Jaynes–Cummings–Hubbard model on the diamond lattice at filling 1/2

Each site of the infinite diamond lattice holds any number of photons a, and one two-level atom with lowering operator σ, so that n = a†a + σ†σ counts excitations. A site has 4 neighbours.
H = −Σ_⟨ij⟩ K_ij + Σ u_i, with K_ij = a_i†a_j + h.c. and u = −10(a†σ + σ†a).
Bound e, the lowest energy per site at mean density ⟨n⟩ = 1/2.

Bounds and percentage ranges are rounded outwards (lower ends down, upper ends up), and the tail's coefficients down. Gaps and other percentages come from the printed numbers.

Anderson's bound writes H as a sum of overlapping cluster Hamiltonians h, each at least its lowest level. A chemical potential handles the density: replacing u by v = u + 11n shifts e by 5.5. Each h conserves N = Σ n, so small N can be diagonalized (levels at or near the minimum are rounded down, to certified floors). For the tail of large N, h is bounded by a sum of one-site floors, since ±K_ij ≤ n_i + n_j, and a tangent to the lower polariton, −10√n, gives u ≥ −11/2 − (50/11)n.
A bond has h = −K₁₂ + ¼(v₁ + v₂). On |σ, σ⟩, |a, σ⟩, |a, a⟩, |aσ, 0⟩, |a², 0⟩ (symmetrized) it is [11/2, −(5/2)√2, 0, 0, 0; −(5/2)√2, 11/2, −(5/2)√2, −1, 0; 0, −(5/2)√2, 11/2, 0, −2; 0, −1, 0, 11/2, −(5/2)√2; 0, 0, −2, −(5/2)√2, 11/2]. For N = 0…4 the lowest levels are 0, −0.2996, −0.233, 0.333, 1.104. For whole n the floor is (27/44)n − 1.375 ≥ 0.6n − 1.375 on each end, so h ≥ 0.6N − 2.75, which is at least 0.25 from N = 5 on. So e ≥ −5.5 + 2 × (−0.2996) ≥ −6.100.

For the star of bonds around a site, let h be 0.51u + 5.76n at the centre, plus the mean of 0.49u + 5.48n − 2K over its 4 neighbours. For N = 0…6 the lowest levels are 0, −0.205, −0.295, −0.2971, −0.208, −0.006, 0.326, and none is below 0.744 from there to N = 16. For whole n the floor is (793/550)n − 2.805 ≥ 0.31n − 2.805 on the centre and 0.31318n − 0.67375 ≥ 0.31n − 0.67375 on each of 4 tips, so h ≥ 0.31N − 5.5, which is at least −0.23 from N = 17 on. The stars add up to H with u replaced by u + 11.24n, so e ≥ −5.62 − 0.2971 ≥ −5.918.

Trial states bound e from above. The best Gutzwiller product of one-site states that was found has probabilities P(0), P(1), … ≈ 0.541, 0.420, 0.037, 0.002, <0.001, … with |⟨a⟩| = 0.53 and |⟨σ⟩| = 0.38. From its unrounded amplitudes, on-site energy −4.6978 and hopping −1.1309 give e ≤ −5.828. Products of clusters of 2 sites, holding 1/4 of the bonds, give −5.832. Those of 4 sites, holding 3/8 of the bonds, give −5.835.

In the table, a cluster's bonds first have equal weights within a class, each with its share of its ends. Then each u, n and bond gets its own weight. The chemical potential is optimized for every entry. Sectors up to the listed N are certified one by one, on symmetric states, which hold the lowest level by Perron–Frobenius. Gaps from the reweighted bounds to −5.835 are relative to T = 1.13, the size of the hopping energy in the cluster product.
clusters | sites | N ≤ | states in the largest sector | e ≥ (equal) | e ≥ (reweighted) | gap | seconds
bonds | 2 | 18 | 37 | −6.100 | −6.100 | 23% | 0.07
pairs of adjacent bonds | 3 | 8 | 137 | −5.965 | −5.965 | 12% | 0.2
stars | 5 | 16 | 5247 | −5.917 | −5.916 | 7.2% | 2
hexagons | 6 | 15 | 35836 | −5.927 | −5.927 | 8.1% | 6

For the stars, leaving the weights of n or of u unoptimized gives −5.917 or −5.917. With all weights free, also making equivalent sites agree on every P(n) up to n = 4 adds nothing visible. At the reweighted optimum (−5.916) the 5-site cluster has N = 2 and 3 with weights 0.50 and 0.50, and P(n) ≈ 0.528, 0.444, 0.028, <0.001, … on a site of degree 4, against 0.539, 0.424, 0.036, 0.001, <0.001, … in the cluster product. Thus −5.916 ≤ e ≤ −5.835, and the Gutzwiller bound is too high by 0.61% to 7.8% of T.

With the hopping scaled by s, using reweighted stars:
s | e ≥ | Gutzwiller e ≤
1/4 | −5.176 | −5.143
1/2 | −5.392 | −5.330
3/4 | −5.640 | −5.561
5/4 | −6.215 | −6.124
3/2 | −6.531 | −6.441
2 | −7.209 (limited by the tail) | −7.125
As e is concave in s, the true hopping energy at s = 1 is at least (−7.209 + 5.835)/1 = −1.374 and at most (−5.835 + 5.392)/0.5 = −0.886.